Lower bounds from smaller clusters, for π⁺ π⁺ μ⁻ μ⁻

Four point charges move in continuous three-dimensional space, with H = Σ pᵢ²/2mᵢ + Σᵢ<ⱼ qᵢqⱼ/rᵢⱼ and ħ = 1. Particles 1 to 4 are π⁺, π⁺, μ⁻, μ⁻, with charges +1, +1, −1, −1 and masses 1.321, 1.321, 1, 1 in muon masses, so that energies are in muonic hartree. Only Coulomb forces act, and nothing decays. E is the bottom of the spectrum, at zero total momentum, with identical particles symmetric in space. Labels such as 13 name groups of particles. Bound E by splitting H.

Bounds are rounded outwards (lower ones down, upper ones up). Gaps, and percentages of them, come from the printed numbers.

If H is split into pieces, E is at least the sum of their ground energies. An attraction −g/r with kinetic energy νk²/2, where the momentum k is conjugate to the separation, has the ground energy −g²/(2ν). An isolated pair has ν = 1/mᵢ + 1/mⱼ:
attracting pairs | g | ν | energy alone
13, 14, 23, 24 | 1 | 1/1.321 + 1 | −0.2846

Drop the repulsions (12, 34) and divide each particle's kinetic energy equally among its attractions. Rounded down, the pairs get ν₁₃ = ν₁₄ = ν₂₃ = ν₂₄ = 0.8785, so E ≥ −½[4 × 1/0.8785] ≥ −2.2767. Tuning the shares was found to gain under 1%.

At zero total momentum p₁ can be eliminated, and any combination Σcₙpₙ with cⱼ − cᵢ = 1 (and c₁ = 0) is conjugate to the separation of i and j. A semidefinite program picks
k₁₃ = 0.545p₂ + p₃ + 0.374p₄, ν₁₃ = 1.274
k₁₄ = 0.545p₂ + 0.374p₃ + p₄, ν₁₄ = 1.274
k₂₃ = −0.545p₂ + 0.455p₃ − 0.17p₄, ν₂₃ = 1.274
k₂₄ = −0.545p₂ − 0.17p₃ + 0.455p₄, ν₂₄ = 1.274
To three decimals, Σνk² is 1.514p₂² + 1.753p₃² + 1.753p₄² + 1.512p₂·p₃ + 1.512p₂·p₄ + 1.512p₃·p₄, and twice the kinetic energy is 1.514p₂² + 1.757p₃² + 1.757p₄² + 1.514p₂·p₃ + 1.514p₂·p₄ + 1.514p₃·p₄. Unrounded, the latter minus the former is positive semidefinite. So E ≥ −½[4 × 1/1.274] ≥ −1.5699.

A triple can also keep part of a repulsion. Each takes a positive part of the kinetic form, which fixes its three ν (rounded here, with their shares of the isolated values; the rest of each is spent in triples that lack that pair). Its energy is at least inf (hφ)/φ for its Hamiltonian h and any φ > 0 (Barta). Here log φ is a polynomial of 255 terms in compactified distances, and Bernstein expansions verify the infimum. With optimized shares:
134 (and likewise 234): potential −0.48/r₁₃ − 0.48/r₁₄ + 0.5/r₃₄, with ν₁₃ = 0.7911 (45%), ν₁₄ = 0.7911 (45%), ν₃₄ = 0.1021 (5.1%). Its pair 13 alone would have −0.1456, and the triple is above −0.15806.
123 (and likewise 124): potential −0.52/r₁₃ − 0.52/r₂₃ + 0.5/r₁₂, with ν₁₃ = 0.9151 (52%), ν₂₃ = 0.9151 (52%), ν₁₂ = 0.0881 (5.8%). Its pair 13 alone would have −0.1477, and the triple is above −0.17157.
So E ≥ −2 × 0.15806 − 2 × 0.17157 ≥ −0.6593.

Alternatively, keep all six forces. At each distance R of its nuclei, a hydrogen molecule's electrons lie above the clamped curve W(R), which includes 1/R and is bounded below separately. Let −ε(s) be the resulting lower bound on the nuclear motion sk²/2 + W, so that ε(0) = 1.1746. Let 3 and 4 play the molecule's electrons, with an inverse mass of at least a = 1, and keep only the relative motion of 1 and 2, whose inverse masses, rounded down, add up to ν = 1.514. Scaling gives s = ν/a ≥ 1.5, and E ≥ −ε/a = −1.0118/1 ≥ −1.0118. Better, give a share θ of the whole potential to this molecule, with a = 0.9772, and the rest to a second, of opposite charges, in which 1 and 2 play the electrons, with inverse mass b = 0.727. What is left lets the nuclei vibrate with s = (1.514 − 2b)/a ≥ 0.061 and (2 − 2a)/b ≥ 0.062. So E ≥ −1.1060θ²/a − 1.1055(1 − θ)²/b, whose maximum, near θ = 0.573, is at least −0.6489. The value ε = 1.0118 isn't set by the well, but is all that is proved about W beyond R = 170.

From above, 200 correlated Gaussians give E ≤ −0.5878, in ball arithmetic. Relative to that energy:
pieces | E ≥ | gap | seconds
pairs, equal shares | −2.2767 | 287% | –
pairs, mixed momenta | −1.5699 | 167% | 0.03
triples | −0.6593 | 12% | 47
one hydrogen molecule | −1.0118 | 72% | –
two hydrogen molecules | −0.6489 | 10% | –
Thus −0.6489 ≤ E ≤ −0.5878, from the row for two hydrogen molecules. Triples close 93% of the gap that pairs leave.

The rest is uncertified. The triples' own trial energies add up to −0.6572, so up to about 2.9% of their gap comes from bounding them, and the rest from the splitting. With the repulsions dropped, the best triples would give about −1.52. In the Gaussian state the repulsion is 0.255 (12) and 0.251 (34), or 52% of the pairs' gap of 0.9821. Each triple's mean in that state exceeds its bound. The last column is the loss, relative to |E|, of the best splitting without that triple and its copies.
triple | mean | excess, over all copies | loss without it
134 (×2) | −0.13948 | 0.03716 | 59%
123 (×2) | −0.15445 | 0.03424 | 64%

The relaxations' optimal ⟨1/r⟩, beside the Gaussian state's:
pairs | coupling | pairs' optimum | triples' optimum | Gaussians
12 | +1 | dropped | 0.25 | 0.255
13, 14, 23, 24 | −1 | 0.785 | 0.45 | 0.420
34 | +1 | dropped | 0.24 | 0.251